Diffusion coefficient of an exclusion process with longer or concerted jumps

Each site of an infinite chain is empty (0) or holds a particle (1). Strings of adjacent sites change at these rates:
0100 ⇌ 0010: 1 both ways
0101 ⇌ 0011: 4 both ways
1100 ⇌ 1010: 4 both ways
1000 ⇌ 0001: 1 both ways
In equilibrium the sites are independent, and 0, 1 have probabilities 1/2, 1/2. Particles are conserved, so there is no gap: if nothing else is conserved, hydrodynamics predicts that a wave of small wave number k relaxes at the rate Dk². Bound the Green–Kubo coefficient D.

Bounds are rounded outwards (lower ones down, upper ones up). Percentages come from the printed bounds, and the one after “at least” is rounded down.

The density is 1/2, and the particle number's variance per site is χ = 1/4. By the Varadhan–Spohn formula, Dχ is the infimum of ΣPc(d + δG)². The sum is over the forward moves, of probability P, rate c and particle displacement d, and δG is the change in any weighted count G of local patterns. G = 0 gives Dχ ≤ (1/16) + (1/16)(4) + (1/16)(4) + (1/16)(9) = 9/8, so D ≤ 9/2.

Upper bounds. Let N count a pattern, with * for any site. Scaling one count optimally removes b²/A, where b = ΣPc·d·δG and A = ΣPc·δG². For G = N(1*11) − N(11*1), the flux Pc splits by (d, δG) as (1, −1): 9/32, (1, 0): 57/256, (1, 1): 7/128, (1, 2): 1/256, (3, −2): 1/1024, (3, −1): 3/256, (3, 0): 19/512, (3, 1): 3/256, (3, 2): 1/1024. The distinct gains from a pattern of up to 4 sites that contains no 0, alone or less its mirror image:
G | b | A | D ≤
N(1*11) | −7/64 | 29/128 | 4.289
N(1*11) − N(11*1) | −7/32 | 49/128 | 4.000

Lower bounds. Take other reversible rates a, of either sign, on the same moves, such that forward minus backward rates in a window equal h(window less its last site) − h(window less its first). Then ΣPa·δG = 0 for every G, and Cauchy–Schwarz gives Dχ ≥ (ΣPad)²/Σ(Pa²/c).
With each rule padded to 4 sites, take a = 4 for 0100→0010, 2 for 0101→0011, 2 for 1100→1010, 7 for 1000→0001. Then h = 7[**1] + 11[*1*] − 9[*11] + 7[1**] − 5[1*1] − 9[11*] + 7[111], where brackets test a pattern. So Dχ ≥ (29/16)²/(67/16), and D ≥ 841/268.
With each rule padded to 6 sites, take a = 2 for 001000→000100, 7 for 001001→000101, 7 for 101000→100100, 12 for 101001→100101, 4 for 001010→000110, 4 for 001011→000111, 8 for 101010→100110, 8 for 101011→100111, 4 for 011000→010100, 8 for 011001→010101, 4 for 111000→110100, 8 for 111001→110101, 14 for 010000→000010, 13 for 010001→000011, 13 for 110000→100010, 12 for 110001→100011. Then h = 14[***1*] − [***11] + 16[**1**] + 5[**1*1] − 13[**11*] − 4[**111] + 14[*1***] − 5[*1**1] − 11[*1*1*] + 6[*1*11] − 13[*11**] + 10[*111*] − [*1111] + [1***1] − 5[1**1*] + 5[1*1**] − 2[1*1*1] + [1*111] − [11***] + 6[11*1*] − [11*11] − 4[111**] + [111*1] − [1111*]. So Dχ ≥ (29/8)²/(251/16), and D ≥ 841/251.

Optimizing over all patterns, or all such rates, within a window:
sites | independent choices of a | D ≥ | D ≤ | seconds
2 | – | – | 4.500 | <0.01
3 | – | – | 4.500 | <0.01
4 | 2 | 3.1388 | 4.000 | <0.01
5 | – | – | 4.000 | 0.02
6 | 4 | 3.351 | 3.970 | 0.06
7 | – | – | 3.967 | 0.4
8 | 11 | 3.830 | 3.964 | 1
10 | 36 | 3.926 | – | 1

So 3.926 ≤ D ≤ 3.964, a width of 0.96% of the upper bound. The uncorrelated estimate G = 0 is too high by at least 13%. With the same rates at other densities (a on 8 sites, G on 7):
density | bound from G = 0 | D ≥ | D ≤
1/10 | 8.820 | 8.729 | 8.750
1/4 | 7.125 | 6.734 | 6.826
3/4 | 2.125 | 1.771 | 1.811
9/10 | 0.8200 | 0.7405 | 0.7441